6 to 51 nucleons held together by a nuclear force without exchange

N identical fermions move in the three-dimensional continuum at zero total momentum, with H = Σpᵢ²/2m + Σv(rᵢⱼ) over all pairs and v(r) = −32 exp(−(r/2)²). Units are MeV and fm, with ħ²/m = 41.47. They have four spin–isospin states. Bound the bottom E of the spectrum when these hold 2 + 2 + 1 + 1, 3 + 3 + 3 + 2, 7 + 7 + 7 + 6 or 13 + 13 + 13 + 12 particles.

Bounds are rounded outwards (lower ones down, upper ones up), with each boson energy in the summary rounded up. Gaps come from the printed numbers.

Pairs. At zero total momentum H is the sum over pairs of ap² + v with a = 82.94/N (Hall–Post), so an even pair is above that operator's lowest even level, and an odd pair above its lowest odd one (0 if there is none). Even pairs outnumber odd ones by at most Σ(column − row) over the Young diagram whose columns are the spin populations.
Stars. H is also half the sum, over each choice of a central particle, of the others moving independently around it in ap² + v with a = 41.47/(N − 1) (Lévy-Leblond). They must fill its levels by Pauli's rule. Let Fₙ be the sum of the lowest n states; labels such as 1p count the levels within a partial wave. A spin state with n particles then contributes [(N − n)Fₙ + nFₙ₋₁]/2.
Upper bounds come from determinants of oscillator orbitals, the lowest being exp(−r²/2s), filled in the order x, y, z, xx, xy, xz, yy, …. With Q quanta, their internal kinetic energy is 41.47(Q + (3/2)(N − 1))/2s, and their potential energy is a sum of Talmi integrals Iₖ, the means of v in the densities r²ᵏ exp(−r²/2s). As v is concave in r², any tangent α + λr² lies above it, and that solvable problem bounds E from the same side (envelope theory).

N = 2 + 2 + 1 + 1. At a ≈ 13.82 the even and odd levels are at least −7.495 and 0. The diagram gives 5, so at least 5 of the 15 pairs are odd, and E ≥ 10 × (−7.495) + 5 × 0 ≥ −75.0. At a = 8.294 the lowest states are at or above −11.699 (1s) and −1.780 (1p ×3), so E ≥ 4 F₂ + 7 F₁ = 4 × (−13.479) + 7 × (−11.699) ≥ −135.9. The determinant has Q = 2 and ⟨H⟩ = 196.9825/s + (39/4)I₀ + (9/2)I₁ + (3/4)I₂. At s = 1.52, I₀, I₁, … ≈ −13.705, −7.7870, −4.4244, so ⟨H⟩ ≈ 129.59 − 171.98 and E ≤ −42.3.

N = 3 + 3 + 3 + 2. At a = 7.54 the even and odd levels are at least −12.45 and −2.61. The diagram gives 5, so at least 25 of the 55 pairs are odd, and E ≥ 30 × (−12.45) + 25 × (−2.61) ≥ −438.8. At a = 4.147 the lowest states are at or above −16.75 (1s) and −8.15 (1p ×3), so E ≥ 12 F₃ + 9 F₂ + F₁ = 12 × (−33.05) + 9 × (−24.90) + 1 × (−16.75) ≥ −637.5. The determinant has Q = 7 and ⟨H⟩ = 456.17/s + (51/2)I₀ + (41/2)I₁ + 9I₂. At s = 0.905, I₀, I₁, … ≈ −18.280, −12.585, −8.6645, so ⟨H⟩ ≈ 504.1 − 802.1 and E ≤ −298.0. The tangent at r = 1.78 has α ≈ −25.972 and λ ≈ 3.6231, so E ≤ 55α + 22√(912.34λ) ≤ −163.6.

N = 7 + 7 + 7 + 6. At a ≈ 3.072 the even and odd levels are at least −18.62 and −10.83. The diagram gives −39, so at least 195 of the 351 pairs are odd, and E ≥ 156 × (−18.62) + 195 × (−10.83) ≥ −5017. At a = 1.595 the lowest states are at or above −22.06 (1s), −15.98 (1p ×3), −11.01 (2s) and −10.39 (1d ×5), so E ≥ 30 F₇ + 21 F₆ + 3 F₅ = 30 × (−101.79) + 21 × (−91.40) + 3 × (−81.01) ≥ −5217. The determinant has Q = 34 and ⟨H⟩ = 1513.655/s + (1593/16)I₀ + (1139/8)I₁ + 37I₂ + (365/8)I₃ + (423/16)I₄. At s = 0.488, I₀, I₁, … ≈ −23.06, −18.54, −14.90, −11.98, −9.630, so ⟨H⟩ ≈ 3102 − 6288 and E ≤ −3186. The tangent at r = 1.53 has α ≈ −28.254 and λ ≈ 4.4558, so E ≤ 351α + 73√(2239.38λ) ≤ −2625.

N = 13 + 13 + 13 + 12. At a ≈ 1.626 the even and odd levels are at least −21.97 and −15.84. The diagram gives −225, so at least 750 of the 1275 pairs are odd, and E ≥ 525 × (−21.97) + 750 × (−15.84) ≥ −23415. At a = 0.8294 the lowest states are at or above −24.67 (1s), −20.06 (1p ×3), −16.01 (2s), −15.69 (1d ×5) and −12.12 (2p ×3), so E ≥ 57 F₁₃ + 39 F₁₂ + 6 F₁₁ = 57 × (−215.67) + 39 × (−203.55) + 6 × (−191.43) ≥ −21381. The determinant has Q = 93 and ⟨H⟩ = 3483.48/s + ⟨V⟩. At s = 0.328, ⟨H⟩ ≈ 10620.4 − 25218.8 and E ≤ −14598. The tangent at r = 1.39 has α ≈ −29.277 and λ ≈ 4.9353, so E ≤ 1275α + 168√(4229.94λ) ≤ −13054.

Summary. The first bound puts every pair in the even level. The gap is between the best lower bound and the upper one, relative to the size of the lower bound.
N | no Pauli rule | parity | stars | upper bound | gap
2 + 2 + 1 + 1 | −112.5 | −75.0 | −135.9 | −42.3 | 44% (parity)
3 + 3 + 3 + 2 | −684.8 | −438.8 | −637.5 | −298.0 | 32% (parity)
7 + 7 + 7 + 6 | −6536 | −5017 | −5217 | −3186 | 36% (parity)
13 + 13 + 13 + 12 | −28012 | −23415 | −21381 | −14598 | 32% (stars)
Subtracting the energy of a Gaussian state of as many bosons proves that antisymmetry costs at least −75.0 + 107.6 = 32.6 for N = 6, −438.8 + 677.7 = 238.9 for N = 11, −5017 + 6524 = 1507 for N = 27 and −21381 + 27985 = 6604 for N = 51.